Ground state of a quantum graph with one independent loop and seven Dirichlet ends

The wires are AB, BC, BH, CD, DE, EF, EG, FH, GI, GJ, IK, CO, DO, FO, HO, IO, KO, KO of length 1. On each, the Hamiltonian is −d²/dx². At an end marked O, ψ = 0. At the vertices A to K, ψ is continuous and its outgoing slopes add up to zero. Bound the lowest level λ₁.

Bounds are rounded outwards (lower ones down, upper ones up), and the tabulated energies are rounded up. Gaps come from the printed bounds.

The total length is 18, and cutting AB or GJ would isolate a part from O, so rearrangement onto an interval with one free end gives λ₁ ≥ π²/1296 ≥ 0.00761.

The torsion function w solves −w″ = 1. Its vertex values, named after the vertices, obey Σ(own − neighbour's)/ℓ = Σℓ/2, summed over a vertex's wires, of lengths ℓ:

2A − 2B = 1
−2A + 6B − 2C − 2H = 3
−2B + 6C − 2D = 3
−2C + 6D − 2E = 3
−2D + 6E − 2F − 2G = 3
−2E + 6F − 2H = 3
−2E + 6G − 2I − 2J = 3
−2B − 2F + 6H = 3
−2G + 6I − 2K = 3
−2G + 2J = 1
−2I + 6K = 3

So (A, B, C, D, E, F, G, H, I, J, K) = (820, 717, 511, 507, 701, 507, 780, 511, 447, 883, 252)/206.

wire | ℓ | w, with x from the first end | maximum | ∫w | ∫w²
AB | 1 | 410/103 − x²/2 | 3.981 at A | 3.814 | 14.57
BC | 1 | 717/206 − x/2 − x²/2 | 3.481 at B | 3.064 | 9.47
BH | 1 | 717/206 − x/2 − x²/2 | 3.481 at B | 3.064 | 9.47
CD | 1 | 511/206 + 99x/206 − x²/2 | 2.596 at x = 99/206 | 2.554 | 6.53
DE | 1 | 507/206 + 297x/206 − x²/2 | 3.403 at E | 3.015 | 9.17
EF | 1 | 701/206 − 91x/206 − x²/2 | 3.403 at E | 3.015 | 9.17
EG | 1 | 701/206 + 91x/103 − x²/2 | 3.793 at x = 91/103 | 3.678 | 13.54
FH | 1 | 507/206 + 107x/206 − x²/2 | 2.596 at x = 107/206 | 2.554 | 6.53
GI | 1 | 390/103 − 115x/103 − x²/2 | 3.786 at G | 3.061 | 9.59
GJ | 1 | 390/103 + x − x²/2 | 4.2864 at J | 4.120 | 16.99
IK | 1 | 447/206 − 46x/103 − x²/2 | 2.170 at I | 1.780 | 3.24
CO | 1 | 511/206 − 204x/103 − x²/2 | 2.481 at C | 1.324 | 2.27
DO | 1 | 507/206 − 202x/103 − x²/2 | 2.461 at D | 1.314 | 2.23
FO | 1 | 507/206 − 202x/103 − x²/2 | 2.461 at F | 1.314 | 2.23
HO | 1 | 511/206 − 204x/103 − x²/2 | 2.481 at H | 1.324 | 2.27
IO | 1 | 447/206 − 172x/103 − x²/2 | 2.170 at I | 1.168 | 1.76
KO | 1 | 126/103 − 149x/206 − x²/2 | 1.223 at K | 0.695 | 0.61
KO | 1 | 126/103 − 149x/206 − x²/2 | 1.223 at K | 0.695 | 0.61

For a positive function, the least value of −w″/w is a lower bound (Barta), so λ₁ ≥ 1/max w ≥ 0.2332. As a trial state, w gives λ₁ ≤ ∫w/∫w² ≈ 41.553/120.25, at most 0.3456.

Grounding one more vertex (ψ = 0 there) gives a lowest level of at most λ₂. The new torsion function peaks at 4.117 for A, 3.959 for B, 3.911 for C, 3.504 for D, 33/10 for E, 3.504 for F, 40/11 for G, 3.911 for H, 131/34 for I, 3.801 for J and 79/20 for K. With E grounded it has A = 33/10, B = 14/5, C = 9/5, D = 11/10, F = 11/10, G = 22/13, H = 9/5, I = 18/13, J = 57/26, K = 25/26 and peaks at A, so Barta gives λ₂ ≥ 0.303.

With more digits, the energy of w is 41.55340/120.2452 ≈ 0.345572, and its variance is 18/120.2452 − 0.345572² ≈ 0.03027. Temple's inequality needs λ₂ above that energy, so 0.303 is of no use with w. Each further step solves −v″ = w and replaces w by v. The table gives its energy and variance, and Temple's bound both with λ₂ ≥ 0.303 and with λ₂ ≥ 0.513, which an exact count of levels proves.

step | upper | variance | lower, with 0.303 | with 0.513 | smaller gap/upper | time so far
1 | 0.3456 | 0.03027 | no bound | 0.1647 | 52% | <1 ms
2 | 0.33502 | 0.00054 | no bound | 0.3319 | 0.93% | 4 ms
3 | 0.33462 | 2.4×10⁻⁵ | no bound | 0.33448 | 0.042% | 6 ms
4 | 0.3345937 | 2.1×10⁻⁶ | no bound | 0.334581 | 0.0038% | 9 ms